Beyond T2 with three-electron density matrices: singlet HSB with B–S at 2.2 Å, (8e, 7o)

The model geometry, chosen for the singlet, is Cs, with these bond lengths in Å: B–S 1.81; S–H 1.36. Angle: H–S–B 85°. From there B–S is set to 2.2 Å, the pieces moving rigidly. H is the Coulomb Hamiltonian of 8 electrons in the 7 natural orbitals of a ¹A′ CASSCF/cc-pVDZ solution, with 7 inner orbitals (6 a′, 1 a″) kept full. This finite model is defined by its integrals in double precision, and its lower bounds say nothing about the continuum.

Orbitals (Cs labels; main atomic weights):
1 (a′): on S; S 3p 51%, S 3s 30%
2 (a″): S 3pπ
3 (a′): σ(B–S); S 3p 65%, B 2p 18%
4 (a′): on B; B 2s 77%, B 2p 18%
5 (a′): B 2p
6 (a″): B 2pπ
7 (a′): σ*(B–S); B 2p 57%, S 3p 30%

The determinant Φ with occupations |2222000⟩ lies at −422.6860 hartree. E is H's lowest singlet eigenvalue, in millihartree (mEh) from there, and −E will be called the correlation energy. How much of the gap that the two-electron conditions leave do the four three-electron conditions close, and which of them matter?

Energy bounds are rounded outwards (lower ones down, upper ones up). The gaps and percentages that follow come from the printed numbers, except the last sentence's shares, which are rounded to add up to 100%.

⟨H⟩ is linear in the one- and two-electron density matrices (the moments), so its minimum under conditions that every state obeys is a lower bound, here certified in interval arithmetic. The minimizing moments are called the optimum. With annihilators a, occupations n = a†a and their total N, ⟨B†B⟩ ≥ 0 for any linear combination B of monomials aa (D), a†a† (Q) or a†a (G). For aaa (T1) or a†aa (T2), the three-electron terms cancel in ⟨B†B + BB†⟩ ≥ 0. The moments are spin-invariant, and obey the sum rules ⟨X(N − 8)⟩ = ⟨XS_z⟩ = 0 for X = 1 or a†a.

Full CI (260 ¹A′ functions) gives a state Ψ with the leading weights |2222000⟩ 0.903, |2220200⟩ 0.033, |2220020⟩ 0.022, |2202002⟩ 0.011, |2112011⟩ 0.0090, |2121011⟩ 0.0045. Ψ proves E ≤ −67.5773 and is numerically exact, so a lower bound's gap to that is its own slack. With two-electron moments alone:
conditions | E ≥ | gap | gap over −E | seconds
DQG | −73.90 | 6.3227 | 9.4% | 0.2
DQG+T1 | −70.76 | 3.1827 | 4.7% | 0.4
DQG+T1+T2 | −67.7607 | 0.1834 | 0.27% | 2.9

T1 and T2 each ask only that a sum of two squares be positive. With three-electron moments as further unknowns, each square can be held positive alone: ⟨B†B⟩ ≥ 0 for B of type aaa (D3) and a†a†a† (Q3), which add up to T1, and a†aa (E3) and a†a†a (F3), which add up to T2. The sum rules, now also with X = a†a†aa, tie the 56 electron triples to the 28 pairs. The unknowns grow from 365 to 3,903, and the new conditions are matrices of these sizes, by spatial symmetry.
operators | a′ | a″
D3, Q3, spin 1/2 | 60 | 52
D3, Q3, spin 3/2 | 15 | 20
E3, F3, spin 1/2 | 185 | 158
E3, F3, spin 3/2 | 75 | 72

Each line below adds some of them to DQG+T1+T2. An eigenvalue is the least value of a condition's mean square over B with coefficients of norm 1, and the last column has those below −10⁻⁵ of the conditions left out, at the optimum found. That optimum is uncertified. Its three-electron moments do not enter ⟨H⟩ and need not be unique, so one violated inequality can sometimes be mended at no cost, even where the whole condition cannot.
added | E ≥ | gap over −E | share of the DQG+T1+T2 gap closed | seconds | eigenvalues
D3 and Q3 | −67.7580 | 0.27% | 1.5% | 53 | E3 −0.0026, F3 −0.0035
E3 | −67.6594 | 0.12% | 55% | 58 | Q3 −0.00038, F3 −0.0010
F3 | −67.6156 | 0.057% | 79% | 53 | D3 −0.00027, E3 −0.00054
E3 and F3 | −67.5838 | 0.0096% | 96% | 59 | –
all four | −67.5833 | 0.0089% | 97% | 61 | –

With D3 and Q3, the optimum violates F3, for example on orbitals 3 [σ(B–S)], 4 [on B] and 5 [B 2p]. Take B₁ = a†₄↑a†₅↑a₃↓, B₂ = a†₄↑a†₅↑a₄↓ and B₃ = a†₃↑a†₄↑a₅↓.
rounded mean of | Ψ | optimum
B₁†B₁ = n₃↓(1−n₄↑)(1−n₅↑) = n₃↓ − n₃↓n₄↑ − n₃↓n₅↑ + n₃↓n₄↑n₅↑ | 0.02784 | 0.02788
B₂†B₂ = (1−n₄↑)n₄↓(1−n₅↑) | 0.00443 | 0.00447
B₃†B₃ = (1−n₃↑)(1−n₄↑)n₅↓ | 0.00085 | 0.00078
B₁†B₂ = (1−n₄↑)(1−n₅↑)a†₃↓a₄↓ | −0.00244 | −0.00250
B₁†B₃ = (1−n₄↑)a†₃↑a†₃↓a₅↓a₅↑ | −0.00201 | −0.00239
B₂†B₃ = (1−n₄↑)a†₃↑a†₄↓a₅↓a₅↑ | −0.00136 | −0.00166
For B = B₁ + 3B₂ + 6B₃, the last column gives ⟨B†B⟩ = 0.02788 + 9×0.00447 + 36×0.00078 − 6×0.00250 − 12×0.00239 − 36×0.00166 = −0.00725, against 0.01059 in Ψ. T2 lets this pass, because the optimum's ⟨BB†⟩ is about 32, which makes up for it. Imposing this 3×3 block alone gains next to nothing.

With E3, the optimum violates F3, for example on orbitals 1 [on S], 2 [S 3pπ] and 3 [σ(B–S)]. Take B₁ = a†₃↑a†₃↓a₂↓ and B₂ = a†₁↑a†₁↓a₂↓.
rounded mean of | Ψ | optimum
B₁†B₁ = n₂↓(1−n₃↑)(1−n₃↓) = n₂↓ − n₂↓n₃↑ − n₂↓n₃↓ + n₂↓n₃↑n₃↓ | 0.012879 | 0.012827
B₂†B₂ = (1−n₁↑)(1−n₁↓)n₂↓ | 0.000380 | 0.000384
B₁†B₂ = n₂↓a†₁↑a†₁↓a₃↓a₃↑ | 0.002162 | 0.002313
In the last column the cross term's size exceeds the Cauchy–Schwarz limit √(0.012827×0.000384) = 0.002219. For B = B₁ − 5B₂, ⟨B†B⟩ = 0.012827 + 25×0.000384 − 10×0.002313 = −0.000703, against 0.000759 in Ψ. T2 lets this pass, because the optimum's ⟨BB†⟩ is about 0.27, which makes up for it. Imposing this 2×2 block alone gives E ≥ −67.6591, closing 0.4% of the gap of that rung.

The optima can be compared with Ψ. In this selection, n with no arrow counts both spins, and S is an orbital's spin.
rounded mean of | Ψ | all four | DQG+T1+T2 | DQG
n₁ | 1.997 | 1.997 | 1.997 | 1.996
n₂ | 1.978 | 1.978 | 1.978 | 1.970
n₃ | 1.957 | 1.957 | 1.957 | 1.950
n₄ | 1.868 | 1.868 | 1.868 | 1.838
n₅ | 0.075 | 0.075 | 0.076 | 0.100
n₆ | 0.070 | 0.070 | 0.071 | 0.084
n₇ | 0.054 | 0.054 | 0.054 | 0.061
a†₅↑a†₅↓a₄↓a₄↑ | −0.178 | −0.178 | −0.179 | −0.209
a†₆↑a†₆↓a₄↓a₄↑ | −0.144 | −0.144 | −0.144 | −0.160
a†₇↑a†₇↓a₃↓a₃↑ | −0.105 | −0.105 | −0.105 | −0.124
S₂·S₆ | −0.012 | −0.012 | −0.012 | −0.013
S₃·S₇ | −0.008 | −0.008 | −0.008 | −0.006

So −67.5833 ≤ E ≤ −67.5773. The three-electron conditions divide the gap by about 0.1834/0.0060 = 31, for 21 times the run time. What is left is the sum of the certificate's squares in Ψ. In the one found, before rounding, F3 holds 55%, E3 holds 41% and Q3 holds 4%.